A particle in a wavy disc with the harmonics 1, 4 and 6

A hard wall follows (0.6ρ cos t, ρ sin t), with ρ = 1 + 0.3 cos t + 0.05 cos 4t + 0.05 cos 6t. Bound the lowest eigenvalue λ of the continuum −∇² inside.

Bounds, including those on the sums u and v, are rounded outwards (lower ones down, upper ones up). Percentages come from the printed bounds.

The area is 0.6285π, so Faber–Krahn gives λ ≥ 9.201. In polar coordinates, these two sums solve −∇²ψ = k²ψ exactly, for k = 3.14 and 3.39:

u = J₀(3.14r) + 0.77 J₁(3.14r) cos θ − 0.51 J₂(3.14r) cos 2θ − 0.35 J₃(3.14r) cos 3θ + 1.7 J₄(3.14r) cos 4θ − 1.7 J₅(3.14r) cos 5θ + 7 J₆(3.14r) cos 6θ
v = J₀(3.39r) + J₁(3.39r) cos θ − 0.53 J₂(3.39r) cos 2θ − 0.28 J₃(3.39r) cos 3θ + J₄(3.39r) cos 4θ − 0.54 J₅(3.39r) cos 5θ + 4.1 J₆(3.39r) cos 6θ

Along the part of the wall that symmetry doesn't repeat, with each term rounded to four decimals and left out if that gives zero:

t | r, θ | u on the wall | v on the wall
0° | 0.840, 0.0° | −0.1143 + 0.3543 − 0.2362 − 0.0848 + 0.1497 − 0.0420 + 0.0397 = 0.0664 | −0.2042 + 0.3937 − 0.2547 − 0.0788 + 0.1125 − 0.0186 + 0.0353 = −0.0148
15° | 0.835, 24.1° | −0.1063 + 0.3270 − 0.1570 − 0.0256 − 0.0160 + 0.0206 − 0.0312 = 0.0115 | −0.1968 + 0.3652 − 0.1696 − 0.0238 − 0.0120 + 0.0091 − 0.0277 = −0.0556
30° | 0.854, 43.9° | −0.1348 + 0.2479 − 0.0092 + 0.0584 − 0.1577 + 0.0349 − 0.0050 = 0.0345 | −0.2229 + 0.2715 − 0.0098 + 0.0541 − 0.1182 + 0.0155 − 0.0045 = −0.0143
45° | 0.958, 59.0° | −0.2631 + 0.1330 + 0.1167 + 0.1086 − 0.1262 − 0.0315 + 0.0806 = 0.0181 | −0.3324 + 0.1243 + 0.1200 + 0.0981 − 0.0929 − 0.0137 + 0.0707 = −0.0259
60° | 1.077, 70.9° | −0.3609 + 0.0471 + 0.1889 + 0.1092 + 0.0744 − 0.1189 + 0.0622 = 0.0020 | −0.3961 + 0.0243 + 0.1819 + 0.0953 + 0.0534 − 0.0508 + 0.0537 = −0.0383
75° | 1.079, 80.9° | −0.3620 + 0.0226 + 0.2281 + 0.0599 + 0.2558 − 0.0860 − 0.0868 = 0.0316 | −0.3965 + 0.0114 + 0.2193 + 0.0522 + 0.1837 − 0.0368 − 0.0749 = −0.0416
90° | 1.000, 90.0° | −0.3038 + 0.2476 + 0.2570 − 0.1016 = 0.0992 | −0.3625 + 0.2495 + 0.1877 − 0.0886 = −0.0139
105° | 0.927, 99.1° | −0.2281 − 0.0454 + 0.2342 − 0.0472 + 0.1644 + 0.0460 − 0.0391 = 0.0848 | −0.3043 − 0.0452 + 0.2443 − 0.0430 + 0.1217 + 0.0201 − 0.0344 = −0.0408
120° | 0.802, 109.1° | −0.0574 − 0.1241 + 0.1797 − 0.0648 + 0.0302 + 0.0341 + 0.0128 = 0.0105 | −0.1506 − 0.1427 + 0.1962 − 0.0607 + 0.0228 + 0.0152 + 0.0114 = −0.1084
135° | 0.608, 121.0° | 0.2757 − 0.2301 + 0.0798 − 0.0402 − 0.0273 + 0.0041 + 0.0064 = 0.0684 | 0.1879 − 0.2942 + 0.0914 − 0.0389 − 0.0211 + 0.0019 + 0.0058 = −0.0672
150° | 0.480, 136.1° | 0.5084 − 0.3100 − 0.0046 − 0.0144 − 0.0203 − 0.0024 − 0.0002 = 0.1565 | 0.4405 − 0.4124 − 0.0054 − 0.0141 − 0.0159 − 0.0011 − 0.0002 = −0.0086
165° | 0.467, 155.9° | 0.5311 − 0.3887 − 0.0761 + 0.0061 − 0.0020 − 0.0014 − 0.0011 = 0.0679 | 0.4657 − 0.5187 − 0.0893 + 0.0060 − 0.0016 − 0.0006 − 0.0010 = −0.1395
180° | 0.480, 180.0° | 0.5078 − 0.4304 − 0.1193 + 0.0216 + 0.0204 + 0.0031 + 0.0016 = 0.0048 | 0.4399 − 0.5724 − 0.1398 + 0.0212 + 0.0160 + 0.0014 + 0.0015 = −0.2322

A fine grid with a bound on the second derivative proves u ≥ 0.0017 and v ≤ −0.0046 on the whole wall. As v(0) = 1, a nodal domain of v lies inside, so λ ≤ 3.39² = 11.4921. If u were negative somewhere inside, that nodal domain would have the level 3.14², and so by Faber–Krahn an area of at least 0.5865π. For r ≤ 0.25, |Jₘ(x)| ≤ (x/2)ᵐ/m! gives u ≥ J₀(0.785) − 0.347 > 0. The remaining area 0.566π is too small. So u is positive, and by Barta λ ≥ 3.14² = 9.8596. Linear programs for the coefficients, which must leave a margin for the gaps in the grid, give:

highest order | lower | upper | gap/upper | time
0 | 4.82 | none found | – | 0.2 s
1 | 5.7 | 13.3 | 57% | 0.5 s
2 | 8.8 | 12.1 | 27% | 0.4 s
4 | 9.7 | 11.6 | 16% | 0.6 s
7 | 10.27 | 11.12 | 7.6% | 0.9 s
11 | 10.46 | 10.86 | 3.7% | 1.3 s
17 | 10.50 | 10.82 | 3.0% | 2.0 s

The best lower bound, 10.50, beats Faber–Krahn by 14%.